Sums of squares for a spin-½ chain with XXX, YIY, XZ and ZX terms

Each site n ∈ ℤ has a spin ½, with Pauli matrices Xₙ, Yₙ, Zₙ, and

H = Σₙ [XₙXₙ₊₁Xₙ₊₂ − 0.5 (YₙYₙ₊₂ + XₙZₙ₊₁ + ZₙXₙ₊₁)].

Bound the ground-state energy per site, e, by writing H as a constant plus squares.

Bounds are rounded outwards (lower ones down, upper ones up), but values after ≈ are rounded to the nearest. Gaps come from the printed numbers.

Term by term, e ≥ −2.5. Anticommuting terms do better, with a term shared among its translates where that helps: (−0.25X₁Z₂ − 0.25X₂Z₃)² = 0.125 and (X₁X₂X₃ − 0.25Z₁X₂ − 0.5Y₂Y₄ − 0.25Z₂X₃)² = 1.375, so e ≥ −√0.125 − √1.375 ≥ −1.527.

A square A†A has a nonnegative mean, and a Pauli string's lies in [−1, 1]. Write ≃ for equality once summed over translates.
A = 6 − Y₁Y₂ − 2X₂Z₃ − 2Z₂X₃ − 2Y₁Y₃ + 4X₂X₃X₄ has A†A = 65 − 12Y₁Y₂ − 24X₂Z₃ + 12Y₂Y₃ − 24Z₂X₃ − 24Y₁Y₃ + 48X₂X₃X₄ ≃ 65 − 24X₁Z₂ − 24Z₁X₂ − 24Y₁Y₃ + 48X₁X₂X₃.
The summand of H is then ≃ (1/48) A†A − 65/48, so e ≥ −65/48 ≈ −1.3542.

A better choice:
B = 8 − 3Z₂X₃ − 3Z₃X₄ − 3Y₃Y₅ + 7X₁X₂X₃ − X₂X₃X₄ has B†B = 141 − 48Z₂X₃ − 48Z₃X₄ − 48Y₃Y₅ − 14X₁X₄ + 112X₁X₂X₃ − 16X₂X₃X₄ ≃ 141 − 96Z₁X₂ − 48Y₁Y₃ − 14X₁X₄ + 96X₁X₂X₃.
C = 8 − 3X₂Z₃ − 3X₃Z₄ − 3Y₁Y₃ + 4X₂X₃X₄ + 2X₃X₄X₅ has C†C = 111 − 48X₂Z₃ − 48X₃Z₄ − 48Y₁Y₃ + 16X₂X₅ + 64X₂X₃X₄ + 32X₃X₄X₅ ≃ 111 − 96X₁Z₂ − 48Y₁Y₃ + 16X₁X₄ + 96X₁X₂X₃.
The summand of H is then ≃ (1/192) B†B + (1/192) C†C − 21/16 − (1/96) X₁X₄, so e ≥ −21/16 − 1/96 = −127/96 ≈ −1.3229.

Matrix-product states of bond dimension χ give e ≤ −1.169 (χ = 2), −1.1767 (χ = 4) and −1.1768 (χ = 8 to 32). From its unrounded means, the best has ⟨B†B⟩ = 15.5 and ⟨C†C⟩ = 12.36. With their weights these contribute 0.081 + 0.064 = 0.145 to its excess of about 0.146 over −127/96, and the leftover strings the rest. The best product state found has −1.1543, which puts the correlation energy at about 0.0225. Gaps to −1.1768 below are fractions of that.

A semidefinite program finds the best squares built from all strings, of limited length, in a window of sites, with leftover terms of H bounded by their size:

most factors | most sites spanned | window | strings | e ≥ | gap | time
1 | 1 | 4 | 13 | −2.5 | 59× | 0.01 s
1 | 1 | 12 | 37 | −2.5 | 59× | 0.02 s
2 | 2 | 4 | 40 | −1.278 | 450% | 0.03 s
2 | 2 | 10 | 112 | −1.248 | 316% | 0.3 s
2 | 3 | 6 | 100 | −1.194 | 76% | 0.2 s
3 | 3 | 4 | 112 | −1.231 | 241% | 0.2 s
3 | 3 | 6 | 208 | −1.1824 | 25% | 2 s
2 | 3 | 10 | 184 | −1.1845 | 34% | 2 s

So −1.1824 ≤ e ≤ −1.1768. The lower bound comes from the row (3, 3, 6), by a separate certificate that is not printed. The row (2, 3, 6) falls from −1.194 to −1.206 when the squares may not use Xₙ anywhere, −1.201 without YₙXₙ₊₁, −1.201 without XₙYₙ₊₁, −1.198 without XₙXₙ₊₁, −1.198 without ZₙXₙ₊₁, −1.198 without XₙZₙ₊₁, −1.198 without XₙXₙ₊₂ and −1.197 without XₙYₙ₊₂. Other strings, which it uses no more than these, were not tested.

uncertified mean | best row's optimum | trial state
XₙXₙ₊₁Xₙ₊₂ | −0.837 | −0.847
YₙYₙ₊₂ | 0.149 | 0.098
XₙZₙ₊₁ | 0.271 | 0.281
ZₙXₙ₊₁ | 0.271 | 0.281
XₙXₙ₊₃ | 0.878 | 0.896